Is Seidl's plan optimal for five electrons with a softened Coulomb repulsion?

On a continuous line, the unit cells from x = 0 to 11 have constant densities ρ = A 0.2, B 0.2, C 0.25, D 0.3, E 0.35, F 0.4, G 0.45, H 0.55, J 0.65, K 0.75, L 0.9. Pairs at distance d repel with w = 1/√(d² + 4). V is the least mean repulsion of any plan, a joint distribution of the 5 positions with density ρ.

Bounds on V are rounded outwards (lower ones down, upper ones up), and percentages come from the printed numbers. Numbers after “at least” are rounded down, and those after “within” up, as is the constant κ.

With ∫xρ = 35 and ∫x²ρ ≈ 289.167, the mean d² of a pair is at most (1/2)(289.167 − 1225/5) ≈ 22.08, which would need a fixed centre of mass. As w is falling and convex in d², V ≥ 1.958.

The running totals of ρ are 0.2, 0.4, 0.65, 0.95, 1.3, 1.7, 2.15, 2.7, 3.35, 4.1, 5. Seidl's plan puts particles where they reach t, t + 1, t + 2, t + 3 and t + 4, for t uniform in (0, 1), moving linearly through
t | positions | repulsion, at the unrounded positions
0 | 0, 4.14, 6.67, 8.46, 9.87 | 2.307
0.1 | 0.5, 4.43, 6.89, 8.62, 10 | 2.359
0.15 | 0.75, 4.57, 7, 8.69, 10.06 | 2.388
0.2 | 1, 4.71, 7.09, 8.77, 10.11 | 2.416
0.3 | 1.5, 5, 7.27, 8.92, 10.22 | 2.475
0.35 | 1.75, 5.13, 7.36, 9, 10.28 | 2.504
0.4 | 2, 5.25, 7.45, 9.07, 10.33 | 2.535
0.65 | 3, 5.88, 7.91, 9.4, 10.61 | 2.668
0.7 | 3.17, 6, 8, 9.47, 10.67 | 2.692
0.95 | 4, 6.56, 8.38, 9.8, 10.94 | 2.806
1 | 4.14, 6.67, 8.46, 9.87, 11 | 2.826
Integrating over t gives V ≤ 2.5790. The plan would be optimal if w were convex in d, but w is concave below d ≈ 1.41. The tangent at d = 2.55 stays under w down to 0, and using it on that stretch makes w convex and gives V ≥ 2.5470. The two differ because neighbours come within 1.14.

A plan on cell centres becomes a continuous one, with the same distances, when all particles slide together across their cells. This one gives V ≤ 2.606:
probability | cells | d | repulsion, rounded
0.05 | AEGJL | 4, 6, 8, 10, 2, 4, 6, 2, 4, 2 | 2.267
0.1 | AEGKK | 4, 6, 9, 9, 2, 5, 5, 3, 3, 0 | 2.378
0.05 | AEHJL | 4, 7, 8, 10, 3, 4, 6, 1, 3, 2 | 2.317
0.1 | BEHJL | 3, 6, 7, 9, 3, 4, 6, 1, 3, 2 | 2.418
0.1 | BFHKL | 4, 6, 8, 9, 2, 4, 5, 2, 3, 1 | 2.452
0.15 | CFHKL | 3, 5, 7, 8, 2, 4, 5, 2, 3, 1 | 2.563
0.1 | CFJJL | 3, 6, 6, 8, 3, 3, 5, 0, 2, 2 | 2.662
0.05 | DFJJL | 2, 5, 5, 7, 3, 3, 5, 0, 2, 2 | 2.810
0.15 | DGHKL | 3, 4, 6, 7, 1, 3, 4, 2, 3, 1 | 2.823
0.1 | DGJKL | 3, 5, 6, 7, 2, 3, 4, 1, 2, 1 | 2.861
0.05 | EGJKL | 2, 4, 5, 6, 2, 3, 4, 1, 2, 1 | 3.023

For a lower bound, take any plan and round each coordinate up or down at random, independently and without bias, to a mesh of spacing h. That adds a variance of h²/6 on average, so if w″ ≤ κ the repulsion rises by at most κh²/6 for each pair, or 5κh²/3 in all. Here w″ peaks at d² = 6, and κ = 0.0253 suffices. Whatever the plan, each cell's weight goes equally to its ends, giving node occupations m. So for any potential u on the nodes, the rounded plan costs at least the mesh bound, Σmu + min(repulsion − Σu), minimized over all their configurations. For h = 1, with an optimal u rounded:
x = 0, 1, 2, 3, 4, 5, 6, 7, 8, 9, 10, 11: m = 0.1, 0.2, 0.225, 0.275, 0.325, 0.375, 0.425, 0.5, 0.6, 0.7, 0.825, 0.45; u = 0, 0.098, 0.208, 0.323, 0.478, 0.566, 0.67, 0.779, 0.823, 0.772, 0.693, 0.505
Rounded down, Σmu is 3.0302 and the minimum is −0.4564, with particles at 3, 6, 8, 10 and 10.

Finer meshes, with upper bounds from sliding plans across cells of side h (the best of which stands for V in gap/V), give
h | nodes | mesh bound | 5κh²/3, rounded up | V ≥ | V ≤ | gap/V | time
1 | 12 | 2.573 | 0.043 | 2.530 | 2.606 | 2.9% | 0.03 s
1/2 | 23 | 2.5778 | 0.0106 | 2.5672 | 2.5845 | 0.67% | 0.2 s
1/4 | 45 | 2.5779 | 0.0027 | 2.5752 | 2.5797 | 0.17% | 3 s

The best of these bounds are 2.5752 ≤ V ≤ 2.5790, so Seidl's plan is within 0.15%, but not proved optimal. Changing the range in w = 1/√(d² + s), and taking the better of the mesh h = 1/4 and the bounds from Seidl's plan:
s | V ≥ | V ≤ | Seidl's plan | which is
0.25 | 3.4046 | 3.4047 | 3.4047 | optimal, as the tangent at d = 0.64 leaves w unchanged at all its distances
1 | 3.14016 | 3.14065 | 3.14065 | within 0.016%, but not proved optimal
9 | 2.13800 | 2.13975 | 2.14258 | too high by at least 0.13%
36 | 1.3766 | 1.3772 | 1.3824 | too high by at least 0.37%